Quantum Max Cut on a graph with 9 vertices and 16 edges

On 9 qubits, hᵢⱼ = (1 − SWAPᵢⱼ)/2 projects on a singlet. Bound the top eigenvalue λ of Σ hᵢⱼ over the 16 edges 1–2, 1–4, 1–9, 2–3, 2–7, 3–4, 3–7, 4–5, 4–6, 4–9, 5–6, 5–8, 6–7, 7–8, 7–9, 8–9.

Bounds are rounded outwards (lower ones down, upper ones up). Percentages come from the printed bounds, and the share of λ that the matching achieves is rounded down.

Any state's score bounds λ from below. A maximum cut, {1,3,6,8,9} | {2,4,5,7}, misses 1–9, 2–7, 4–5, 8–9, and scores 12/2 as a product state. Singlets on the matching 1–2, 3–7, 4–6, 5–8 leave 1/4 on the other edges, and score 4 + 12/4 = 7.

From above, a star of d edges has Σh ≤ (d+1)/2, so the positive parts of 2⟨h⟩ − 1 form a fractional matching. Its dual, yᵢ + yⱼ ≥ 1 with y = 1/2 on every vertex, gives λ ≤ (16 + 4.5)/2 = 10.25.

Squares of Hermitian operators are nonnegative, and expand by h² = h and {hᵢⱼ, hᵢₖ} = (hᵢⱼ + hᵢₖ − hⱼₖ)/2. Images are under (1 8)(2 5)(3 6)(4 7).
  (6 − 4h₁₂ − 2h₁₄ − 3h₁₉)² = 36 − 22h₁₂ − 13h₁₄ − 18h₁₉ − 4h₂₄ − 6h₂₉ − 3h₄₉, weight 8, 2 images
  (6 − 4h₁₂ − 3h₂₃ − 2h₂₇)² = 36 − 22h₁₂ − 18h₂₃ − 13h₂₇ − 6h₁₃ − 4h₁₇ − 3h₃₇, weight 6, 2 images
  (5 − 3(h₂₃ + h₃₄) − 2h₃₇)² = 25 − 13.5(h₂₃ + h₃₄) − 10h₃₇ − 4.5h₂₄ − 3(h₂₇ + h₄₇), weight 8, 2 images
  (9 − h₁₄ − 5h₃₄ − 3(h₄₅ + h₄₆ + h₄₉))² = 81 − 10h₁₄ − 40h₃₄ − 27(h₄₅ + h₄₆ + h₄₉) − 2.5h₁₃ − 1.5(h₁₅ + h₁₆ + h₁₉) − 7.5(h₃₅ + h₃₆ + h₃₉) − 4.5(h₅₆ + h₅₉ + h₆₉), weight 5, 2 images
  (3 − 2(h₁₄ + h₁₉ + h₄₉))² = 9 − 6(h₁₄ + h₁₉ + h₄₉), weight 26, 2 images
  (3 − 2(h₂₃ + h₂₇ + h₃₇))² = 9 − 6(h₂₃ + h₂₇ + h₃₇), weight 12, 2 images
The weighted sum is ≥ 0, with constant 2×8×36 + 2×6×36 + 2×8×25 + 2×5×81 + 2×26×9 + 2×12×9 = 2902. Dropping non-edges, each coefficient of −h should reach 309:
  1–2, 5–8: 8×22 + 6×22 = 308, short by 1 each
  1–4, 7–8: 8×13 + 5×10 + 26×6 = 310
  1–9, 8–9: 8×18 + 5×1.5 + 26×6 = 307.5, short by 1.5 each
  2–3, 5–6: 6×18 + 8×13.5 + 5×4.5 + 12×6 = 310.5
  2–7, 4–5: 6×13 + 8×3 + 5×27 + 12×6 = 309
  3–4, 6–7: 8×13.5 + 5×40 = 308, short by 1 each
  3–7, 4–6: 6×3 + 8×10 + 5×27 + 12×6 = 305, short by 4 each
  4–9, 7–9: 8×3 + 5×27 + 26×6 = 315
Since h ≤ 1, λ ≤ (2902 + 15)/309 < 9.4402.

Diagonalization certifies 8.47107 ≤ λ ≤ 8.47108. Measured from the lower end, the stars are 21% off and these squares 11%. At level k of a hierarchy, a semidefinite program finds the best sum of squares of degree-k polynomials in Paulis or swaps:
  Pauli level 1 (20 moments): λ ≤ 11.3545, 34% off
  swap level 1 (218 moments): λ ≤ 8.7143, 2.9% off
  Pauli level 2 (218 moments, 0.1 s): λ ≤ 8.5901, 1.4% off
  swap level 1 plus products of two edges (774 moments, 1 s): λ ≤ 8.47108, <0.001% off

Uncertified ⟨h⟩ at swap level 1 (in brackets, the top eigenstate), for one edge of each symmetry class: 0.81 (0.89) on 1–2, 0.41 (0.43) on 1–4, 0.53 (0.36) on 1–9, 0.53 (0.45) on 2–3, 0.40 (0.35) on 2–7, 0.74 (0.72) on 3–4, 0.49 (0.49) on 3–7, 0.46 (0.54) on 4–9. The relaxation puts 12.192 on the 36 pairs within {1…9}, where a total spin ≥ 1/2 allows (9 − 1)(9 + 3)/8 = 12. That constraint alone gives 8.6629, closing 21% of the gap.

Total spin 9/2 scores 0. For each lower total spin S, the top eigenvalue, and its bound from swap level 1 with ⟨hS²⟩ = S(S+1)⟨h⟩ imposed:
  S = 7/2, irrep [8,1], dimension 9 − 1 = 8: x/2 ≈ 3.413, where x⁴ − 18x³ + 116x² − 316x + 306 = 0; bound 3.413
  S = 5/2, irrep [7,2], dimension 36 − 9 = 27: 6.144; bound 6.191
  S = 3/2, irrep [6,3], dimension 84 − 36 = 48: 7.437; bound 7.725
  S = 1/2, irrep [5,4], dimension 126 − 84 = 42: 8.471; bound 8.653
Only S = 1/2 has a bound reaching λ.

By the printed squares alone, the matching achieves 7/9.4402 ≥ 74.1% of λ.